Free energy of a spin-1 Heisenberg cluster of six sites

Quantum spins a, b, c, d, e, f of size 1 have H = ΣJ S·S′ = a·b + a·c + a·d + a·e + b·c + b·d + b·f + c·d + c·f. With ħ and Boltzmann's constant 1, bound F = −T ln Z at T = 2.

Bounds are rounded outwards (lower ones down, upper ones up), and the gaps between them come from the printed numbers.

There are 3⁶ = 729 states. With X = S(S + 1) = 2, the means mₙ of Hⁿ over them are m₁ = 0, m₂ = ΣJ²XX′/3 = (9×2²)/3 = 12 and, with five triangles, abc, abd, acd, bcd and bcf, m₃ = (2/3)ΣΠ(JX) − ΣJ³XX′/6 = (2/3)(5×8) − 36/6 = 62/3. Exact integer traces give the next ones as 1240/3, 15370/9, 581968/27, 10432450/81.

Adding angular momenta, a·(b + c + e) ≥ −4, d·(a + b + c) ≥ −4 and (b·c + b·f + c·f) ≥ −3, so H ≥ −11. Parallel spins give the ceiling 9.

Z/729 is the mean over the spectrum of φ(x) = exp(−(1/2)x), whose derivatives alternate in sign. A Gauss, Radau or Lobatto rule replaces the spectrum by a few weighted nodes with the same first K moments. It fixes none, one or both of those two ends as nodes, and the others are the roots of an orthogonal polynomial. By Hermite's remainder it overestimates Z if it has a node at −11, and otherwise underestimates it.
K = 2: Radau gives (12/133) φ(−11) + (121/133) φ(12/11) ≈ 22.077 + 0.527, so F ≥ −19.420.
   Radau gives (27/31) φ(−4/3) + (4/31) φ(9) ≈ 1.6964 + 0.0014, so F ≤ −14.242.
K = 3: Lobatto gives 0.035185 φ(−11) + 0.8721 φ(−134/261) + 0.09275 φ(9) ≈ 8.609 + 1.127 + 0.001, so F ≥ −17.736.
   Gauss, from the roots of 18x² − 31x − 216, gives 0.6206 φ((31 − 7√337)/36) + 0.3794 φ((31 + 7√337)/36) ≈ 2.404 + 0.041, so F ≤ −14.971.
K = 4: Radau, from the roots of 6909x² − 23469x − 70286, gives 0.01233 φ(−11) + 0.7072 φ(−1.915) + 0.2805 φ(5.312) ≈ 3.017 + 1.842 + 0.020, so F ≥ −16.354.
   Radau, from the roots of 2889x² + 4491x − 22046, gives 0.42477 φ(−3.6470) + 0.52522 φ(2.0924) + 0.050011 φ(9) ≈ 2.631 + 0.184 + 0.001, so F ≤ −15.253.
K = 5: Lobatto, from the roots of 417183x² + 65739x − 3482734, gives 0.00464686 φ(−11) + 0.52060 φ(−2.9692) + 0.4324 φ(2.812) + 0.04234 φ(9) ≈ 1.1370 + 2.2975 + 0.1060 + 0.0005, so F ≥ −15.713.
   Gauss, from the roots of x³ − 3.200x² − 28.93x + 17.73, gives 0.2864 φ(−4.363) + 0.5833 φ(0.5822) + 0.1303 φ(6.981) ≈ 2.537 + 0.436 + 0.004, so F ≤ −15.365.
K = 6: Radau, from the roots of x³ − 4.981x² − 22.88x + 35.85, gives 0.0019765 φ(−11) + 0.37777 φ(−3.730) + 0.51777 φ(1.296) + 0.10248 φ(7.415) ≈ 0.484 + 2.439 + 0.271 + 0.003, so F ≥ −15.508.
   Radau, from the roots of x³ + 1.332x² − 21.89x − 16.85, gives 0.1790 φ(−5.022) + 0.5567 φ(−0.7547) + 0.2325 φ(4.445) + 0.03178 φ(9) ≈ 2.205 + 0.812 + 0.025 + 0.0004, so F ≤ −15.408.

Twenty traces took 0.2 s. Gaps are relative to −T ln 729 − F, which is 2.24 at the last row's midpoint, and K = 11 is skipped.
K | F ≥ | F ≤ | gap
6 | −15.508 | −15.408 | 4.5%
7 | −15.444 | −15.420 | 1.1%
8 | −15.4295 | −15.4243 | 0.23%
9 | −15.42620 | −15.42520 | 0.045%
10 | −15.42560 | −15.42540 | 0.0089%
12 | −15.4254433 | −15.4254381 | 0.00023%
13 | −15.42543964 | −15.42543896 | 3.0×10⁻⁵%
For the lower bound at K = 6, the bond-by-bond floor −18 gives −15.820, and the floor −7.61 from a certified diagonalization gives −15.453.

The susceptibility has χT = tr M²e^(−H/T)/Z, with M = ΣSᶻ. The same rules bound that trace, on the spectrum weighted by M², and it is divided by the opposite bound on Z. The mean of M² over all states is ΣX/3 = 4, that of M²H is (2/9)ΣJXX′ = 8, and higher powers of H give 1892/27, 392, 271036/81, 6029624/243. With K = 12:
T | F ≥ | F ≤ | χT ≥ | χT ≤
8 | −53.430 | −53.429 | 3.161 | 3.162
4 | −27.658 | −27.657 | 2.583 | 2.584
2 | −15.426 | −15.425 | 1.879 | 1.880
1 | −10.145 | −10.140 | 1.18 | 1.20
1/2 | −8.82 | −8.24 | 0.19 | 3.19